Saturation field of competing exchange on a bond-depleted triangular lattice, J = (0.5, −1, 1)

Spins 1/2 sit on an infinite triangular lattice with 1/9 of its bonds removed. Its 2D cell has three sites (A1, A2, B), and A1(1,0) is A1 shifted by (1,0) cells. Each cell's eight bonds form three symmetry classes:
class 1, J₁ = 0.5: A1–A1(1,0), A2–A2(1,0) (making chains)
class 2, J₂ = −1: A1–B, A1–B(1,0), A2–B, A2–B(−1,0) (making one-dimensional strands)
class 3, J₃ = 1: A1–A2(0,1), A1–A2(1,1) (making chains)
H = Σ J Sᵢ·Sⱼ − h Σ Sᶻᵢ counts each bond once, with ħ = 1. Bound h*, the least h at which the fully polarized state is a ground state.

Bounds are rounded outwards (lower ones down, upper ones up). Gaps come from the printed bounds.

Let p₁, p₂, p₃ average the singlet projector Π = 1/4 − S·S by class, and n average ν = 1/2 − Sᶻ. A cell's energy exceeds the polarized state's by −p₁ + 4p₂ − 2p₃ + 3hn. Since 0 ≤ Πᵢⱼ ≤ νᵢ + νⱼ, and the antiferromagnetic couplings sum to 3 at A1 and 0 at B, h* ≤ 3.

Give a magnon, or one flipped spin, the amplitudes u = 7, 7, 4 on A1, A2, B, changing sign with each step along the second axis. A bond's Π is then (Δu)²/2, and by class Σ(Δu)² is 0, 4 × 3² = 36 and 2 × 14² = 392. So h* ≥ (−36 + 392)/(2 × 114) = 89/57 > 1.561.

A search for compact bound states of two, three or four magnons found none that beats one magnon.

Spread the coefficients of −p₁ + 4p₂ − 2p₃ + 3hn over a cluster to make an operator W, perhaps with added terms whose weights cancel over equivalent places. If W ≥ 0, then summing its symmetry copies shows that no state lies below the polarized one, so h* ≤ h. Here is one of 12 clusters tried with tuned weights, the best trade-off of bound and simplicity in its size range:
I, A1 with four of its six neighbours and one further site: A1, A2(0,1), A2(1,1), B(0,1), B, B(1,0)
The table has the best h at which a search by Newton's method certified each, to 0.001, with the number of free weights in brackets.
cluster | sites | equal weights | tuned weights | added pair terms | added three-site terms | gap relative to 1.561 | seconds
I | 6 | 1.664 | 1.562 (3) | 1.562 (7) | 1.562 (15) | 0.064% | 0.5

At h = 1.57, number the sites of I from 1 to 6 and share out these weights evenly:
Π, class 1, total −1: −1 over 2–3
Π, class 2, total 4: 0.4 over 1–5, 1–6; 3.6 over 2–4, 3–4
Π, class 3, total −2: −2 over 1–2, 1–3
ν, A sites, total 3.14: 1.9 over 1; 1.24 over 2, 3
ν, B sites, total 1.57: 1.4 over 4; 0.17 over 5, 6
With 1 to 6 flipped spins, W's lowest levels are 0.0049, 0.12, 0.26, 0.94, 1.8, 4.7. Interval Cholesky factorization proves W ≥ 0.0048 outside the polarized state, where it vanishes, so h* ≤ 1.57. The table's 1.562 comes from a separate certificate at that h, with the weights tuned to seven decimals.

The best upper bound is the table's entry for I with tuned weights, whose certificate isn't printed. So 1.561 ≤ h* ≤ 1.562. The two sides are only 0.001 apart.